Exactly solvable pieces for the spin-1 Heisenberg model on a bond-depleted checkerboard lattice, J = (1, −1, 1/2)

Spins 1 sit on an infinite checkerboard lattice with 1/3 of its bonds removed. Its 2D cell has four sites (A1, A2, B1, B2), and B2(0,−1) is B2 shifted by (0,−1) cells. Each cell's eight bonds form three symmetry classes:
class 1, J₁ = 1: A1–B1, A1–B2, A2–B1, A2–B2(0,−1) (making chains)
class 2, J₂ = −1: A1–A2(−1,0), A1–A2(−1,1) (making chains)
class 3, J₃ = 1/2: B1–B1(1,0), B2–B2(1,0) (making chains)
H = Σ J Sᵢ·Sⱼ counts each bond once, with ħ = 1. Bound the ground-state energy per site, e.

Decimal bounds are rounded outwards (lower ones down, upper ones up). Gaps and percentages come from the printed numbers.

Let cₖ be the mean of ⟨S·S⟩ over class k. The classes have 1, 1/2 and 1/2 bonds per site, so e = c₁ − (1/2)c₂ + (1/4)c₃. An operator inequality on a small piece, averaged over its symmetry copies, constrains c₁, c₂ and c₃ in any state. Minimizing e under such constraints gives a lower bound. A piece's sites are numbered as listed, and a sum of spins shares its letter with its quantum number.

Single bonds allow −2 ≤ c₁, c₂, c₃ ≤ 1, so e ≥ −3, with the optimum c = (−2, 1, −2).

Stars.
(a) On the two-arm star {A1, B1, B2}, K = S₂+S₃ and T = S₁+K give S₁·K = (1/2)T(T+1) − (1/2)K(K+1) − 1, with minimum −3 at (K, T) = (2, 1) (next −2 at (1, 0), then −1 at (1, 1) and (2, 2)). Its two bonds of class 1 give 2c₁ ≥ −3, which the last optimum's −4 violates.
(b) On the three-arm star {B1, A1, A2, B1(1,0)}, K = S₂+S₃+S₄ and T = S₁+K give S₁·K = (1/2)T(T+1) − (1/2)K(K+1) − 1, with minimum −4 at (K, T) = (3, 2) (next −3 at (2, 1), then −2 at (1, 0)). Its bonds 1–2, 1–3 (class 1) and 1–4 (class 3) give 2c₁ + c₃ ≥ −4, which the last optimum's −6 violates.
By c₂ ≤ 1, (a) and (b), e = (1/2)(−c₂) + (1/4)(2c₁) + (1/4)(2c₁ + c₃) ≥ −1/2 − 3/4 − 1 = −9/4, now at c = (−3/2, 1, −1).

Complete multipartite pieces gain nothing, as c = (−3/2, 1, −1) still satisfies the one inequality kept for these pieces: 2c₁ + c₂ + c₃ ≥ −6, from equal weights on the square {A1, B1(−1,0), B1, A2(−1,0)} (opposite corners first).

Trial states give upper bounds.
Point the spins in a plane, with A1 at 0°, A2 at 60°, B1 at 210°, B2 at 210°, and turn them by 90° and 0° per cell along the two axes. Then c₁ = cos 150°, c₂ = cos 30° and c₃ = cos 90°, so e ≤ −1.2990.
Put B1 and B2 down and A1 and A2 up in every cell. Then 4 of 4, 0 of 2 and 0 of 2 bonds are antiparallel, so c = (−1, 1, 1) and e ≤ −5/4 = −1.25.
On each antiparallel bond, with i up and j down, now apply exp(−2iθ SˣᵢSʸⱼ), and write s = sin θ, u = cos θ. These gates commute, and a partner of spin S shortens a site's mean spin by u^(2S). Summing 2S over a site's partners gives m = 4. With g = uᵐ⁻¹, a gated bond's ⟨S·S⟩ is multiplied by gᵢgⱼ + s(gᵢ + gⱼ), and any other's by u^(2S) for each partner that its ends don't share:
  c₁ = −u⁶ − 2su³
  c₂ = u⁸
  c₃ = u⁸
At s = 0.22, c ≈ (−1.27016, 0.82001, 0.82001) and e ≤ −1.4751.

Each row keeps the pieces above it, except in the last column. Gaps run from the exact fractions above to the −1.4751 of the gated state, relative to its magnitude.
pieces added | inequalities kept for these pieces (the strongest for each left side) | e ≥ | gap | e ≥ from these and single bonds
single bonds | 6 | −3.0000 | 103% | −3.0000
stars | 9 | −2.2500 | 53% | −2.2500
complete multipartite pieces | 1 | −2.2500 | 53% | −3.0000
Of the inequalities kept in all rows together, seven aren't printed above, as no bound in the table needs them.

So −2.2500 ≤ e ≤ −1.4751. The gated state leaves slack 0.1800 in c₂ ≤ 1, 0.4597 in (a) and 2.2797 in (b). Multiplied by 1/2, 1/4 and 1/4, that is 12%, 15% and 74% of the gap of 0.7749 (101% in all, owing to rounding). With e ≤ −1.4751, single bonds and the lettered inequalities force −1.500 ≤ c₁ ≤ −0.475; c₂ ≥ −0.550.